A spin glass with unequal bonds on the two-leg ladder, repeating every 18 sites

The infinite two-leg ladder consists of the integer points (x, y) with y = 0 or 1, with metric R² = x² + y². Spins σ = ±1 have H = −Σ J σσ′, with bonds on the pairs at R² = 1. The couplings have period (9,0). A cell's sites are a (0,0), b (1,0), c (2,0), d (3,0), e (4,0), f (5,0), g (6,0), h (7,0), i (8,0), j (0,1), k (1,1), l (2,1), m (3,1), n (4,1), o (5,1), p (6,1), q (7,1), r (8,1). Two letters name a bond, which may cross into the next cell. Unless listed, J = 1.

Sample 1: J = −1 on cl, en, gh, hq, qr; J = −2 on bk, ir; J = 2 on ab, bc, gp, no; J = −3 on cd; J = 3 on ai, hi, jk, kl, op.
Sample 2: J = −1 on ef, jr, lm, op; J = −2 on ir; J = 2 on ab, de, fg, fo, gp, hq, no; J = −3 on cl, hi; J = 3 on ai, bk.
Sample 3: J = −1 on bc, cl, hi, jr; J = 2 on ab, cd, de, ir, pq; J = 3 on aj, dm, ef, fg, fo, hq, lm, op.
Sample 4: J = −1 on bk, fg, jr; J = −2 on ai; J = 2 on cd, ef, mn, no; J = −3 on qr; J = 3 on bc, de, en, gh, kl, lm, op.

Bound each sample's ground-state energy per cell, E₀, over all configurations of the infinite lattice.

Per cell, E = −S + 2W, where S is the sum of the strengths |J|, and W is that sum over the broken (positive) terms. A loop with a negative product of J is frustrated: it must break a bond. If such loops are weighted so that those through each term add to at most its strength, their total weight is at most W. Those tried here repeat no letter, and loops must close in the infinite lattice.

Sample 1 has S = 45. Its shortest candidates have 4 terms (abkj, airj, denm, efon, hirq), and the best weights give W ≥ 3.
The certificate puts weight 1 on abkj, efon, hirq. So E₀ ≥ −45 + 2·3 = −39.
Setting σ = −1 only on a, b, c, h, i breaks aj, en, qr, so W = 3 and E₀ = −39. A ground state can break terms with spare strength only at zero density, and here these are ab, ai, bc, bk, cd, cl, de, dm, fg, gh, gp, hi, ir, jk, jr, kl, lm, mn, no, op, pq.

Sample 2 has S = 43. Its shortest candidates have 4 terms (bclk, efon, fgpo), and the best weights give W ≥ 3.
The certificate puts weight 1 on bclk, efon, fgpo. So E₀ ≥ −43 + 2·3 = −37.
Setting σ = −1 only on a, b, i, j, k, l breaks bc, ef, op, so W = 3 and E₀ = −37. Strength is spare on ab, ai, aj, bk, cd, cl, de, dm, fg, gh, gp, hi, hq, ir, jk, jr, lm, mn, no, pq, qr.

Sample 3 has S = 48. Its shortest candidates have 4 terms (airj, cdml, hirq), and the best weights give W ≥ 3. Breaking ai, cl, hi in every cell would pay for these, but gives bcdmlk no break. Allowing up to 6 terms (7 candidates) gives 4.
The certificate puts weight 1 on airj, cdml, hirq, bcdmlk. So E₀ ≥ −48 + 2·4 = −40.
Setting σ = +1 on the whole cell breaks bc, cl, hi, jr, so W = 4 and E₀ = −40. The shortest loops proved 75% of W. Strength is spare on ab, aj, de, dm, ef, en, fg, fo, gh, gp, hq, jk, lm, mn, no, op, pq.

Sample 4 has S = 48. Its shortest candidates have 4 terms (abkj, bclk, fgpo, hirq), and the best weights give W ≥ 3.
The certificate puts weight 1 on abkj, fgpo, hirq. So E₀ ≥ −48 + 2·3 = −42.
Setting σ = +1 only on i, r breaks bk, fg, hi, so W = 3 and E₀ = −42. Strength is spare on ai, bc, cd, cl, de, dm, ef, en, gh, jr, kl, lm, mn, no, op, pq, qr.

All this took 0.08 s.